Certified correlations of the spin-(½, 3/2) Heisenberg comb on a J₁–J₂ backbone

Each cell n ∈ ℤ has spins aₙ and bₙ of lengths ½ and 3/2 (ħ = 1), and

H = Σₙ [aₙ·aₙ₊₁ + 1.5 aₙ·bₙ + 0.5 aₙ·aₙ₊₂].

Bound the mean of O = aₙ·bₙ, averaged over n, in every ground state, and then other correlations.

Bounds are rounded outwards (lower ones down, upper ones up). Widths come from the printed bounds.

The spectrum of O runs from −1.25 to 0.75. A matrix-product state of bond dimension χ = 48 has energy at most U = −1.9829 per cell. A ground state of H is a trial state for H + tΣₙO, so if that operator's energy is at least L(t), then t⟨O⟩ ≥ L(t) − U.

For t = −1, that operator is the sum of the translates of

K = 0.58 a₁·a₂ + 0.42 a₂·a₃ + 0.32 a₁·b₁ + 0.18 a₂·b₂ + 0.5 a₁·a₃.

The lowest sectors of K begin at −0.846 for total spin ½, −0.8544 for 3/2 and −0.845 for 5/2. So ⟨O⟩ ≤ (−0.855 + 1.9829)/(−1) ≤ −1.127.

Averaged over translations, any state's density matrix on the consecutive sites b₁, a₂, b₂, a₃, b₃, a₄, b₄, a₅ (written b₁…a₅) has equal marginals on its first and last six spins. Minimizing the energy over all such matrices, at round values of t picked with hindsight from the optimization below, gives:

t | L(t) | ⟨O⟩
−1 | −0.796 | ≤ −1.186
−0.5 | −1.380 | ≤ −1.205
−0.2 | −1.7435 | ≤ −1.197
0.5 | −2.604 | ≥ −1.243
1 | −3.224 | ≥ −1.242
2 | −4.467 | ≥ −1.243

With t optimized for each side, and shown rounded, the interval closes as follows. Each row rests on separate certificates, which are not printed. Widths are fractions of the operator's spectral range.

best cluster tried of each length, by L(0) | L(0) | best t (lower, upper) | ⟨O⟩ | width | time
a₁…a₃ | −2.028 | 12, −0.84 | −1.25 to −1.133 | 5.9% | 0.07 s
a₁…b₃ | −2.028 | 12, −0.84 | −1.25 to −1.133 | 5.9% | 0.1 s
b₁…b₄ | −1.997 | 1.84, −0.55 | −1.244 to −1.181 | 3.2% | 0.6 s
b₁…a₅ | −1.9881 | 0.94, −0.44 | −1.241 to −1.206 | 1.8% | 3 s

Without any U, b₁…a₅ allows −1.25 to 0.75; with U = −1.312 (χ = 1), −1.25 to −0.635; with U = −1.951 (χ = 2), −1.25 to −1.158; with U = −1.969 (χ = 4), −1.248 to −1.182; with U = −1.9784 (χ = 8), −1.245 to −1.197.

The same method bounds other means. The last two columns, from the density matrix that gives L(0) and from the trial state, are uncertified.

operator | spectral range | proved on b₁…a₅ | width | at L(0) | trial state
aₙ·aₙ₊₁ | 1 | −0.168 to −0.066 | 10% | −0.121 | −0.134
aₙ·bₙ | 2 | −1.241 to −1.206 | 1.8% | −1.226 | −1.228
aₙ·aₙ₊₂ | 1 | −0.156 to 0.025 | 18% | −0.055 | −0.014
bₙ·aₙ₊₁ | 2 | 0.165 to 0.504 | 17% | 0.367 | 0.424
bₙ·bₙ₊₁ | 6 | −2.179 to −0.645 | 26% | −1.599 | −1.887
bₙ·aₙ₊₂ | 2 | −0.140 to 0.509 | 32% | 0.167 | 0.008
bₙ·bₙ₊₂ | 6 | −2.302 to 0.709 | 50% | −0.733 | 0.021
bₙ·aₙ₊₃ | 2 | −0.521 to 0.081 | 30% | −0.370 | −0.144
aₙ·aₙ₊₃ | 1 | −0.041 to 0.144 | 19% | 0.093 | 0.036

These averages over n have consequences. The spins aₙ and bₙ are entangled for at least some n, as −1.206 < −0.75, the limit for separable states. The signs of ⟨aₙ·aₙ₊₂⟩, ⟨bₙ·aₙ₊₂⟩, ⟨bₙ·bₙ₊₂⟩, ⟨bₙ·aₙ₊₃⟩ and ⟨aₙ·aₙ₊₃⟩ stay open.